Consistent marginals for the spin-½ Heisenberg two-leg ladder with four-spin exchange

Each cell n ∈ ℤ has spins aₙ and bₙ of length ½ (ħ = 1), and

H = Σₙ [aₙ·aₙ₊₁ + bₙ·bₙ₊₁ + 0.75 aₙ·bₙ − (aₙ·bₙ₊₁)(bₙ·aₙ₊₁)].

Bound the ground-state energy per cell, e, by requiring a cluster's density matrix to look translation invariant.

Gaps and percentages come from the printed, rounded numbers, unless stated otherwise.

On the consecutive sites b₁, a₂, b₂, a₃, b₃, a₄ (written b₁…a₄), sharing each term equally among its copies gives

K = (1/2) (a₂·a₃ + a₃·a₄ + b₁·b₂ + b₂·b₃) + (3/8) (a₂·b₂ + a₃·b₃) − (a₂·b₃)(b₂·a₃),

whose translates add up to H. The sectors of K begin at −1.047 for total spin 0 (5 multiplets), −1.191403 for 1 (9), −0.443 for 2 (5) and 0.625 for 3 (1). So e ≥ −1.1915 (bounds are verified and rounded outwards). Averaged over translations, the true state has the same reduced density matrix (marginal) on b₁…a₃ and b₂…a₄, and minimizing ⟨K⟩ under that condition raises the bound to −1.1776. To see what matters, each row below requires one more operator to have the same mean on all its copies in the cluster. Each was picked for its gain and simplicity, from up to 13 tried at that step.

operator | copies' means in the previous optimal density matrix | e ≥ | part of the full gain so far | lost if only this row is dropped (from unrounded values)
bₙ·aₙ₊₁ | 0.207, 0.182, 0.207 | −1.1860 | 40% | 92%
aₙ·aₙ₊₁ | −0.51, −0.39 | −1.1814 | 73% | 28%
bₙ·bₙ₊₁ | −0.38, −0.50 | −1.1776 | 100% | 28%

The multipliers of these conditions add terms that cancel between translates. Rounded, they give the certificate

K′ = 0.435 a₂·a₃ + 0.565 a₃·a₄ + 0.565 b₁·b₂ + 0.435 b₂·b₃ + 0.375 a₂·b₂ + 0.375 a₃·b₃ − (a₂·b₃)(b₂·a₃) + 0.29 b₁·a₂ − 0.58 b₂·a₃ + 0.29 b₃·a₄.

The sectors of K′ begin at −1.1766 for total spin 0, −1.1776 for 1, −0.433 for 2 and 0.625 for 3. So e ≥ −1.1776.

On a₁…a₄, equal shares give −1.2201, and equal marginals on a₁…a₃ and a₂…a₄ give −1.1694.

operator | copies' means in the previous optimal density matrix | e ≥ | part of the full gain so far | lost if only this row is dropped (from unrounded values)
aₙ·bₙ | −0.37, −0.23, −0.30 | −1.2040 | 32% | 59%
aₙ·aₙ₊₁ | −0.57, −0.29, −0.58 | −1.1804 | 78% | 41%
aₙ·aₙ₊₂ | 0.245, 0.228 | −1.1747 | 90% | 7%
bₙ·aₙ₊₁ | 0.205, 0.194, 0.214 | −1.1717 | 95% | 8%
bₙ·aₙ₊₂ | −0.229, −0.191 | −1.1696 | 99.6% | 4%

Rounded, the multipliers of these conditions give

K″ = 0.45 a₁·a₂ + 0.495 a₂·a₃ + 0.055 a₃·a₄ + 0.5 b₁·b₂ + 0.5 b₂·b₃ − 0.015 a₁·b₁ + 0.68 a₂·b₂ + 0.085 a₃·b₃ − 0.5 (a₁·b₂)(b₁·a₂) − 0.5 (a₂·b₃)(b₂·a₃) + 0.375 a₁·a₃ − 0.375 a₂·a₄ − 0.205 b₁·a₂ − 0.065 b₂·a₃ + 0.27 b₃·a₄ − 0.12 b₁·a₃ + 0.12 b₂·a₄.

The sectors of K″ begin at −1.1699 for total spin ½, −1.097 for 3/2, −0.561 for 5/2 and 0.625 for 7/2. So e ≥ −1.1699. The last row's −1.1696 uses the multipliers before rounding, and the full −1.1694 uses all the conditions, in separate certificates.

Matrix-product states of bond dimension χ give e ≤ −0.927 (χ = 2), −1.066 (χ = 4), −1.094 (χ = 8) and −1.098 (χ = 16 to 32). The best product state found has −0.750, so the correlation energy is about 0.348. The table's three lower bounds impose no condition, equal means for the terms of H, and equal marginals. The gap from the third to −1.098 is given relative to the correlation energy.

best cluster tried of each length | states | no condition | terms of H | marginals | gap | time
a₁…b₂ | 16 | −1.696 | −1.696 | −1.696 | 172% | 0.03 s
a₁…a₃ | 32 | −1.417 | −1.406 | −1.406 | 89% | 0.03 s
b₁…a₄ | 64 | −1.1915 | −1.191 | −1.1776 | 23% | 0.03 s
a₁…a₄ | 128 | −1.2201 | −1.180 | −1.1694 | 21% | 0.07 s
a₁…b₄ | 256 | −1.254 | −1.1694 | −1.1694 | 21% | 0.07 s
a₁…a₅ | 512 | −1.193 | −1.146 | −1.134 | 10% | 0.1 s
b₁…a₆ | 1024 | −1.148 | −1.128 | −1.121 | 6.6% | 0.4 s
a₁…a₆ | 2048 | −1.167 | −1.125 | −1.121 | 6.6% | 4 s

Hence −1.121 ≤ e ≤ −1.098. The lower bound comes from the marginals on b₁…a₆, by a separate certificate that is not printed. On a₁…a₆, operators outside H close 15% of the gap left at −1.125.

uncertified mean | optimum on 6 spins | on 11 | trial state
aₙ·aₙ₊₁ | −0.444 | −0.406 | −0.381
bₙ·bₙ₊₁ | −0.444 | −0.406 | −0.381
aₙ·bₙ | −0.313 | −0.344 | −0.384
(aₙ·bₙ₊₁)(bₙ·aₙ₊₁) | 0.055 | 0.051 | 0.048
bₙ·aₙ₊₁ | 0.201 | 0.213 | 0.213

The optimum has entropy 1.77 bits on b₁…a₄ but 2.12 on b₁…a₃, a drop that no translation-invariant state can have. On a₁…a₆ the drop is 0.94 bits.

With coefficient g on O = (aₙ·bₙ₊₁)(bₙ·aₙ₊₁), equal marginals within a₁…a₅ and freshly optimized trial states with χ ≤ 16 give:

g | e ≥ | e ≤ | product state | gap | ⟨O⟩ at the optimum | in the trial state
−0.25 | −1.095 | −1.063 | −0.703 | 8.9% | 0.051 | 0.046
−0.5 | −1.108 | −1.074 | −0.719 | 9.6% | 0.051 | 0.047
−1 | −1.134 | −1.098 | −0.750 | 10% | 0.053 | 0.048
−1.5 | −1.161 | −1.122 | −0.781 | 11% | 0.057 | 0.050
−2 | −1.192 | −1.148 | −0.813 | 13% | 0.068 | 0.052